Effective mass along ∇x from the ground state's density, in a rectangular lattice with plane group p2mg

In the infinite continuum, H = −∇² + (∇²√ρ)/√ρ has ground state √ρ, where

ρ = 1 + 0.35 C₁ + 0.5 C₂
C₁ = cos y
C₂ = sin x sin y

The coordinates are the phases of the reciprocal basis vectors, in which ∇² = ∂x² + 0.5∂y². For small k along ∇x the lowest band is φ|k|². Bound φ = m/m*, which is also a mean-field condensate's superfluid fraction at this density.

Bounds are rounded outwards (lower ones down, upper ones up). Percentages come from the printed numbers.

For periodic u, the state √ρ exp(iκ(x + u)) has energy κ²J, where J = ⟨ρ|∇(x + u)|²⟩ is a mean over the cell. The best u is exact to order κ², so φ = min J. Subdividing the cell proves 0.38 ≤ ρ ≤ 1.62, so φ ≥ 0.38. By Cauchy–Schwarz, any conserved current also gives a lower bound. A uniform one gives φ ≥ 1/⟨1/ρ⟩ ≥ 0.86, and straight streamlines (Leggett) the mean of each line's harmonic mean, φ ≥ 0.93. At fixed x, ρ averages to 1, so no u(x) improves on φ ≤ 1.

Any u has a residual r = ∇·ρ∇(x + u), and correcting it would lower J by exactly ⟨r (−∇·ρ∇)⁻¹ r⟩. Replacing ρ there by its extremes puts the minimum between J − R/0.38 and J − R/1.62, where R = ⟨r (−∇²)⁻¹ r⟩. These four waves are needed, with −∇²f = tf:

wave | t | mean square
f₁ = cos x sin y | 1.5 | 1/4
f₂ = cos x sin 2y | 3 | 1/4
f₃ = sin 2x | 4 | 1/2
f₄ = sin 2x cos 2y | 6 | 1/4

∇x·∇C₁ = 0 and ∇x·∇C₂ = f₁. So u = 0 has r = 0.5 f₁ and R = 0.5²×(1/4)/1.5 ≈ 0.04167, giving 0.890 ≤ φ ≤ 0.975, which gains nothing from below. Next vary u in f₁.

−∇·(C₁∇f₁) = f₂
−∇·(C₂∇f₁) = (1/2) f₃ − (3/4) f₄

With coefficient c₁, J = 1 − 0.25 c₁ + 0.375 c₁². Near its minimum, u = 0.33 f₁ has J ≈ 0.95834 and
r = 0.005 f₁ − 0.1155 f₂ − 0.0825 f₃ + 0.12375 f₄.
Then R ≈ 0.002605 (42.7% from f₂, 32.7% from f₃, 24.5% from f₄ and the rest from f₁), so 0.9514 ≤ φ ≤ 0.9568. The best u has the symmetry of ∇x·∇ρ, and all such waves up to a cutoff give:

symmetrized waves in u | J ≤ | φ ≥ | φ ≤ | width/(1 − φ) | time
1 with t ≤ 1.5 | 0.9584 | 0.9513 | 0.9567 | 12% | 1 ms
3 with t ≤ 4 | 0.9563 | 0.9538 | 0.9557 | 4.2% | 0.8 ms
7 with t ≤ 8.5 | 0.95536 | 0.95509 | 0.95530 | 0.47% | 0.6 ms
16 with t ≤ 16.5 | 0.955242 | 0.955226 | 0.955239 | 0.029% | 0.8 ms
36 with t ≤ 36 | 0.95523409 | 0.95523401 | 0.95523408 | 0.00016% | 1 ms

So 1.04686382 ≤ m*/m ≤ 1.04686390. Second order in ρ − 1 gives 1 − 0.04167, which is provably too high, by about 6.9% of 1 − φ. Along ∇y, φ lies in [0.9115, 0.9116], so that direction is heavier.

Changing the modulation gives:

ρ | second order | certified φ
1 + 0.175 C₁ + 0.25 C₂ | 0.9896 | [0.9894, 0.9895]
1 + 0.5 C₂ | 0.9583 | [0.9566, 0.9567]
1 + 0.35 C₁ | 1 | 1